An electron in a plane with charges 1 and −0.25 at a separation of 0.8: finding a lower bound with a short, complete proof

An electron moves in the xz plane around two fixed point charges on the z axis: A, of charge 1, at z = −0.4, and B, of charge −0.25, at z = 0.4. Its distances are a from A and b from B. E is the ground-state energy. In atomic units, without the constant Coulomb energy between A and B,
  H = −∇²/2 + V, with V = 1/(4b) − 1/a.
A large variational calculation gives E ≈ −1.66597 (computed), and the continuum starts at 0. The task is to prove a lower bound without a basis set.

The configurations are |a − b| ≤ 0.8 ≤ a + b. Let c = (a² + b² − 0.64)/(2ab), the cosine of the angle between the directions to A and B. The lowest state is unique and has no nodes, so it is a function of a and b. With Δ = ∇²,
  |∇a|² = 1, |∇b|² = 1, ∇a·∇b = c, Δa = 1/a, Δb = 1/b.

The local energy of φ = exp(−S) is
  W = Hφ/φ = V + ΔS/2 − |∇S|²/2.
For any state ψ of this form, integration by parts gives ⟨ψ|H − W|ψ⟩ = ∫|∇ψ − ψ∇φ/φ|²/2 ≥ 0, so E ≥ inf W (Barta's inequality). Here S must be finite inside the region. It may have cusps, but no kink across a line, which would add a delta function to W. To be checked by hand, the proof must be short, so allow at most 20 terms in the numerator of W minus a constant, as one fraction in a and b. Limits are for ε → 0⁺. Proved bounds are rounded outwards.

A beam search adds simple terms to S one at a time, within that limit, with constants sized from the variational calculation. At each step it keeps up to three forms of S, judged by their gap to the computed E and the length of the numerator, and in all it tries about 40. The steps below retrace the winning form, and show in hindsight that all but the last fall short of the final bound. Each new term is compared with others that are picked afterwards, from those that do clearly worse, or from the best few of those that are too long for the search.

Start with S = αa + βb, for which
  W = (α − 2)/(2a) + (2β + 1)/(4b) − α²/2 − β²/2 − αβc.
A search over simple configurations finds a few that bound inf W from above.
  At a = ε, b = 0.8 + ε (at A), εW tends to C₁ = α/2 − 1, which must not be negative.
  At a = 1/ε, b = 1/ε + 0.8 (far away, on the axis, on the side of A), W tends to W₁ = −α²/2 − αβ − β²/2.
  At a = 0.25, b = 0.55 (between A and B, on the side of A), W is W₂ = −α²/2 + αβ − β²/2 + 2α + 10β/11 − 39/11.
So inf W ≤ 3W₁/5 + 2W₂/5 + 5C₁/2 = −α²/2 − αβ/5 − β²/2 + 41α/20 + 4β/11 − 431/110, which is concave. Whatever the coefficients, that is at most −1.81.

Some candidates for a term γf, with all the coefficients optimized (computed):
  f | terms in the numerator | best γ | inf W
  ab/(a + b) | 20 | −0.069 | −1.838
  ln(0.5 + a²) | 18 | 0.043 | −1.800
  a² | 10 | no gain (meaning under about 1% of what is left to gain)
  a/(0.5 + b) | 21 | 0.13 | −1.713
  ln(1 + a + b) | 15 | 0.095 | −1.731
  1/(a + b) | 28 | −0.028 | −1.778
The winning form has f = ln(1 + a + b), for which Δf = 1/(a(1 + a + b)) + 1/(b(1 + a + b)) − 2(1 + c)/(1 + a + b)², so that S = αa + βb + γ ln(1 + a + b).
The optimum has α ≈ 1.96, β ≈ −0.0963 and γ ≈ 0.0954. To leave room to round the coefficients, aim for E ≥ −1.74.

Round the coefficients to fractions one at a time, optimizing the rest again. Repeat with larger denominators, and keep the shortest proof found. With S = 49a/25 − b/10 + ln(1 + a + b)/10,
  ∂S/∂a = 49/25 + 1/(10(1 + a + b)) = (103 + 98a + 98b)/(50(1 + a + b))
  ∂S/∂b = 1/(10(1 + a + b)) − 1/10 = −(a + b)/(10(1 + a + b))
  ΔS = 49/(25a) − 1/(10b) + 1/(10a(1 + a + b)) + 1/(10b(1 + a + b)) − (1 + c)/(5(1 + a + b)²)
Multiply W + 1.74 by D = 25000ab(1 + a + b)², which is positive, one part at a time:
  D(V + 1.74) = 6250a − 25000b + 12500a² + 6000ab − 50000b² + 6250a³ + 74500a²b + 43250ab² − 25000b³ + 43500a³b + 87000a²b² + 43500ab³
  DΔS/2 = 800 + 25750b − 2500a² + 46500ab + 49000b² − 1250a³ + 22000a²b + 47750ab² + 24500b³
  D|∇S|²/2 = 5ab(103 + 98a + 98b)² − (103 + 98a + 98b)(a + b)(−16 + 25a² + 25b²) + 125ab(a + b)²
    = 1648a + 1648b + 1568a² + 56181ab + 1568b² − 2575a³ + 98365a²b + 98365ab² − 2575b³ − 2450a⁴ + 43245a³b + 91390a²b² + 43245ab³ − 2450b⁴
  N = D(W + 1.74) = 800 + 4602a − 898b + 8432a² − 3681ab − 2568b² + 7575a³ − 1865a²b − 7365ab² + 2075b³ + 2450a⁴ + 255a³b − 4390a²b² + 255ab³ + 2450b⁴
W is lowest near a = 0.55, b = 1.1, so try simple squares, including some that are small there, along with factors that can't be negative in any configuration, and choose among them by linear programming:
  N = (110 + 352a + 400b + 157a²)(3 + 5a − 5b)²/2 + 2(1 + 2a − 2b)²(131 + 520ab + 245b²) + 10(1 − b)²(30a + 49b²) + 43 + 20a + 45a²/2 + 5ab + 29b² + 820a³ + 130a²b + 135ab² + 15b³ + 975a⁴/2 + 20a³b + 15a²b²/2 + 15ab³
In the final forms, every term is a product of squares and of factors that are nonnegative in the allowed ranges, so W ≥ −1.74 everywhere, and E ≥ −1.74.